Delsarte–Yudin bounds for 98 pure states on ℂP⁷ with the Yukawa repulsion exp(−4r)/r

N = 98 pure states of a system with 8 levels act as classical particles. Unit vectors x and y have the distance r = √(1 − |⟨x,y⟩|²). The energy E sums exp(−4r)/r over all 4753 pairs, and E₀ is its minimum.

Bounds are rounded outwards (lower ones down, upper ones up). Gaps come from the printed bounds.

Write exp(−4r)/r as f(t), with t = |⟨x,y⟩|². The zonal polynomials of ℂP⁷ are P₁ = (8t − 1)/7, P₂ = (45t² − 18t + 1)/28, P₃ = (220t³ − 165t² + 30t − 1)/84, P₄ = (1001t⁴ − 1144t³ + 396t² − 44t + 1)/210, … By the addition theorem, each structure factor S_k = 1 + (1/49) Σ_pairs P_k(t) is a sum of squares. For h = Σ c_k P_k,
E = 4802 c₀ − 49 h(1) + Σ_pairs (f − h) + 49 Σ_(k≥1) c_k S_k,
so E₀ ≥ 4802 c₀ − 49 h(1) if h ≤ f and c₁, c₂, … ≥ 0.

Where should h touch f? The uniform moments are ⟨t^j⟩ = 1/8, 1/36, 1/120, … If S₁ to S_m vanished, a particle's 97 partners would have Σ t^j = 98⟨t^j⟩ − 1 = 45/4, 31/18, −11/60, … up to j = m. Rule m, the Gauss or Radau quadrature for these sums, puts w partners at each root t of a polynomial. As f's derivatives are nonnegative, its Hermite interpolant there is an h ≤ f. Each has c_k ≥ 0, and proves E₀ ≥ 49 Σ w f. The last column is the rule's own 1 + Σ w P_(m+1)(t), which no real configuration can make negative. All entries are calculated from the unrounded t and w.
m | polynomial | t (w) | f(t) | lower bound | S_(m+1)
1 | 388t − 45 | 0.116 (97) | 0.02474 | 117.59 | −0.67
2 | t(405t − 62) | 0 (23.51), 0.153 (73.49) | 0.01832, 0.02738 | 119.684 | 1.2
At m = 3, 765t² + 702t − 95 has a root outside (0, 1). Rule 2 has S₄ = 1.1, S₅ = 0.88, S₆ = 1.1, S₇ = 0.97, S₈ = 1.0, and nothing negative up to k = 14, so by duality those degrees add nothing.

For an explicit h of degree 2, round the nodes to 0, 0.15, 0.15 (doubled where h is tangent). Calculated unrounded and shown to 6 decimals, f's divided differences are
order 0: 0.018316, 0.027145, 0.027145
order 1: 0.058863, 0.074854
order 2: 0.106604
h = 0.018316 + 0.058863t + 0.106604t(t − 0.15)
= 0.018316 + 0.042873t + 0.106604t²
= 0.026636 + 0.074825 P₁ + 0.066331 P₂.
Here f − h = t(t − 0.15)² f⁽³⁾(ξ)/6 ≥ 0, h(1) = 0.167792 and E₀ ≥ 119.68.

The best of 291 numerical descents has, numerically, 98 inequivalent sites, with t from 5×10⁻⁵ to 0.254. Its verified energy gives 119.684 ≤ E₀ ≤ 119.889. Random positions average 130.00, so the correlation energy (the amount that the upper bound saves) is 10.11. Relative to the correlation energy, the gap is 23% at degree 1 and 2.0% at 2.

Of the remaining gap of 0.205, Σ (f − h) supplies 92.2% (all shares are uncertified, and from unrounded values). Here the trial's pairs are assigned to the relaxed optimum's nearest shell in t:
r | partners, relaxed | partners, trial | share of gap
0.920 | 73.5 | 67.39 | 57.2%
1.000 | 23.5 | 29.61 | 35.0%
The S_k supply 7.8%. Forbidding P_k at degree 2 adds the last column to the relative gap. A 0 means zero within the solvers' tolerance.
k | c_k | relaxed S_k | trial S_k | share of gap | loss
1 | 0.0750 | 0 | 4.7×10⁻⁵ | 0.1% | 323%
2 | 0.0669 | 0 | 0.0048 | 7.7% | 21%

No slack term can exceed the gap, so a ground state has every r ≥ 0.46 (by interval bounds on the last f − h; the trial's least is 0.864) and S₁ ≤ 0.205/(49c₁) ≤ 0.056.